Boundary terms in a cluster bound for the t–J model on the square lattice with diagonal bonds at n = 4/5

Spin-½ electrons move on an infinite two-dimensional lattice, and the operators c are projected so that no site is doubly occupied. The bond vectors, in the lattice basis, are of two types:
  α (sides): (1,0), (0,1), with t = −1, J = 2
  β (diagonals): (1,1), (1,−1), with t = 0.3, J = 0.18
Each site has eight bonds.

  H = Σ_bonds [−t T_ij + J(S_i·S_j − (1/4) n_i n_j)],

with T_ij = Σ_σ (c†_iσ c_jσ + h.c.), n_i = n_i↑ + n_i↓ and S_i the spin at i. There are n = 4/5 electrons per site, and e is the ground-state energy per site.

Take the cluster 00 01 02 10 11 12 21, with sites numbered 1 to 7 in that order. Sites are named by position, so 10 is the site at (1,0). Which equalities between the means of equivalent operators raise its lower bound on e most, starting from equal weights?

Bounds are rounded outwards (lower ones down, upper ones up). Gaps and percentages come from the printed numbers.

Averaging a ground state over the lattice's symmetries keeps its energy and gives equivalent terms equal means. So if a cluster operator h has the same total coefficient, for each type of term, as one cell of H − μ Σ n_i, then e − 0.8μ = ⟨h⟩, which is at least the lowest level λ of h over all sectors of particle number and Sᶻ. Each bound has its own best μ, and a cluster's means refer to a mixture of the lowest states of h with the right density. The cluster has the bonds α 12 14 23 25 36 45 56 57, β 15 24 26 35 47 67. Equal weights give
  h = 0.25(T_12 + T_14 + T_23 + T_25 + T_36 + T_45 + T_56 + T_57) − 0.1(T_15 + T_24 + T_26 + T_35 + T_47 + T_67) + 0.5(S_1·S_2 + S_1·S_4 + S_2·S_3 + S_2·S_5 + S_3·S_6 + S_4·S_5 + S_5·S_6 + S_5·S_7) − 0.125(n_1 n_2 + n_1 n_4 + n_2 n_3 + n_2 n_5 + n_3 n_6 + n_4 n_5 + n_5 n_6 + n_5 n_7) + 0.06(S_1·S_5 + S_2·S_4 + S_2·S_6 + S_3·S_5 + S_4·S_7 + S_6·S_7) − 0.015(n_1 n_5 + n_2 n_4 + n_2 n_6 + n_3 n_5 + n_4 n_7 + n_6 n_7) − μ[(1/7)(n_1 + n_2 + n_3 + n_4 + n_5 + n_6 + n_7)],
and e ≥ −2.5016 at μ ≈ −1.75. The largest sector has 210 states. Some of the means that should agree are (uncertified)
  T_12 −0.113, T_14 −0.114, T_25 −0.090, T_45 −0.188, T_57 −0.465;
  S_1·S_2 −0.349, S_1·S_4 −0.466, S_2·S_5 −0.278, S_4·S_5 −0.266, S_5·S_7 −0.136;
  n_1 n_2 0.842, n_1 n_4 0.811, n_2 n_5 0.782, n_4 n_5 0.722, n_5 n_7 0.204;
  T_15 0.076, T_24 0.126, T_47 0.458;
  S_1·S_5 0.153, S_2·S_4 0.149, S_4·S_7 −0.018;
  n_1 n_5 0.797, n_2 n_4 0.774, n_4 n_7 0.193;
  n_1 0.926, n_2 0.899, n_4 0.853, n_5 0.852, n_7 0.290.

Upper bounds come from trial states. Uncorrelated sites, filled at random, have energy −0.6976. A Fermi sea with one fixed spin direction on each site (hardly any net spin) gives e ≤ −1.4521. Separate strips holding 13/16 of the bonds, in matrix-product states of bond dimension 120, give e ≤ −1.8994. Large domains of trial states with densities 1/2 and 1 give e ≤ −1.9337. A gap is the distance from a lower bound to −1.9337, relative to the energy −0.6976 + 1.9337 = 1.2361 gained over the uncorrelated sites.

If operators F and G are equivalent in the lattice, a multiple of F − G may be added to h, and the best one forces ⟨F⟩ = ⟨G⟩. Below, operators are averaged over the permutations generated by (1 3)(4 6). We write S_ij = ½ c†_i σ c_j + h.c. (σ being the Pauli matrices). For the five types of operator whose means disagree most, among simple ones on up to three orbitals, imposing just the most violated relation gives
  n_1 n_3 n_5 − n_4 n_6 n_7, with mean 0.640: e ≥ −2.3946;
  n_1 n_2 − n_5 n_7, with mean 0.638: e ≥ −2.4350;
  n_1 − n_7, with mean 0.636: e ≥ −2.4101;
  n_1 n_2 n_4 − n_4 n_5 n_7, with mean 0.632: e ≥ −2.4349;
  n_1 n_5 − n_4 n_7, with mean 0.604: e ≥ −2.3989.
Each step below makes such trials and keeps the best, reoptimizing all coefficients. An arrow is a translation, and ~ another symmetry.
step | F | G | their sites | ⟨F⟩, ⟨G⟩ before | both after | lower bound | its rise as a share of the starting gap
1 | n_1 n_3 n_5 | n_4 n_6 n_7 | 00 02 11 → 10 12 21 | 0.743, 0.103 | 0.558 | −2.3946 | 19%
2 | n_7 S_4·S_5 | n_5 S_1·S_4 | 21 10 11 ~ 11 00 10 | −0.178, −0.368 | −0.249 | −2.3424 | 9.2%
3 | n_1 T_47 | n_7 T_15 | 00 10 21 ~ 21 00 11 | 0.185, 0.007 | 0.093 | −2.3326 | 1.7%
4 | n_4 S_2·S_5 | n_5 S_1·S_2 | 10 01 11 ~ 11 00 01 | −0.131, −0.295 | −0.229 | −2.3058 | 4.7%
5 | n_4 S_5·S_7 | n_2 S_1·S_4 | 10 11 21 ~ 01 00 10 | −0.160, −0.270 | −0.244 | −2.2930 | 2.3%
6 | n_4 T_57 | n_5 T_14 | 10 11 21 ~ 11 00 10 | −0.072, −0.238 | −0.159 | −2.2757 | 3.0%
7 | T_45 | T_12 | 10 11 → 00 01 | −0.185, −0.259 | −0.218 | −2.2678 | 1.4%
8 | n_7 T_16 | n_4 T_37 | 21 00 12 ~ 10 02 21 | 0.106, −0.0003 | 0.070 | −2.2659 | 0.3%
9 | n_4 T_12 | n_5 T_14 | 10 00 01 ~ 11 00 10 | −0.105, −0.180 | −0.129 | −2.2598 | 1.1%
10 | S_4·S_12 | S_1·S_25 | 10 00 01 ~ 00 01 11 | 0.073, 0.041 | 0.049 | −2.2575 | 0.4%
11 | n_5 T_13 | n_7 T_46 | 11 00 02 → 21 10 12 | −0.013, −0.074 | −0.044 | −2.2563 | 0.2%
12 | n_1 S_5·S_7 | n_4 S_2·S_3 | 00 11 21 ~ 10 01 02 | −0.210, −0.241 | −0.215 | −2.2538 | 0.4%

At step 2 the largest mismatch, 0.245 between S_5·S_7 and S_1·S_4, would have gained 0.0099, against 0.0522 for the one kept. Steps 1, 2, 3, 4, 5, 6, 8, 9, 10, 11 and 12 bring in operators that h did not contain. Rounded to three decimals, the final certificate, at μ = −1.266, adds to h
  −0.099(n_1 n_3 n_5 − n_4 n_6 n_7) + 0.763(n_7 S_4·S_5 − n_5 S_1·S_4) + 0.069(n_1 T_47 − n_7 T_15) + 0.571(n_4 S_2·S_5 − n_5 S_1·S_2) + 0.253(n_4 S_5·S_7 − n_2 S_1·S_4) + 0.091(n_4 T_57 − n_5 T_14) + 0.282(T_45 − T_12) + 0.079(n_7 T_16 − n_4 T_37) + 0.22(n_4 T_12 − n_5 T_14) + 0.177(S_4·S_12 − S_1·S_25) + 0.021(n_5 T_13 − n_7 T_46) + 0.177(n_1 S_5·S_7 − n_4 S_2·S_3).
With 0, 1, 2, … electrons the lowest levels are about 0.00, −0.68, −1.19, −1.233, −1.241, −1.241, −1.234, −1.241. The proved minimum gives e ≥ −1.2412 − 1.266 × 0.8 = −2.2540. A separate certificate, not shown, has less rounded coefficients, and its own minimum over all particle numbers gives −2.2538.

Optimizing the weights of H's terms imposes 22 relations and gives −2.2407. Whole families add to that:
family | more relations | lower bound | share of that gap closed
+ S_k·S_ij | 41 | −2.2227 | 5.9%
+ n_k S_i·S_j | 41 | −2.2266 | 4.6%
+ n_k T_ij | 41 | −2.2272 | 4.4%
+ T_ij | 3 | −2.2334 | 2.4%
+ n_k n_i n_j | 14 | −2.2368 | 1.3%
+ n_i n_j | 3 | −2.2392 | 0.5%
+ S_i·S_j | 3 | −2.2402 | 0.2%
+ the families on up to two orbitals together | 9 | −2.2327 | 2.6%
The single families' largest mismatches at the optimized weights are S_4·S_13 0.042 against S_1·S_27 0.0003; n_7 S_4·S_6 0.138 against n_5 S_1·S_3 0.113; n_7 T_46 0.023 against n_5 T_13 −0.102; T_46 0.046 against T_13 −0.107; n_4 n_5 n_6 0.588 against n_1 n_2 n_3 0.556; n_4 n_6 0.683 against n_1 n_3 0.652; S_2·S_7 0.139 against S_1·S_3 0.118.

The gap 0.2990 of the bound −2.2327 splits among the terms of H by the difference of their uncertified means:
term | coefficient per site | mean in the bound | in the best trial state | part of the gap
T_ij on α bonds | 2 | −0.2162 | −0.1535 | 0.1254
S_i·S_j on α bonds | 4 | −0.2538 | −0.2122 | 0.1664
n_i n_j on α bonds | −1 | 0.6654 | 0.6881 | −0.0227
T_ij on β bonds | −0.6 | 0.1716 | 0.0937 | 0.0467
S_i·S_j on β bonds | 0.36 | 0.1194 | 0.0799 | −0.0142
n_i n_j on β bonds | −0.09 | 0.6643 | 0.6929 | −0.0026

Result: −2.2227 ≤ e ≤ −1.9337, a gap of 23%. The lower bound comes from adding the family S_k·S_ij, by a separate certificate that is not shown. The best single-domain mean-field energy found, −1.4521, is too high by 0.4816 to 0.7706.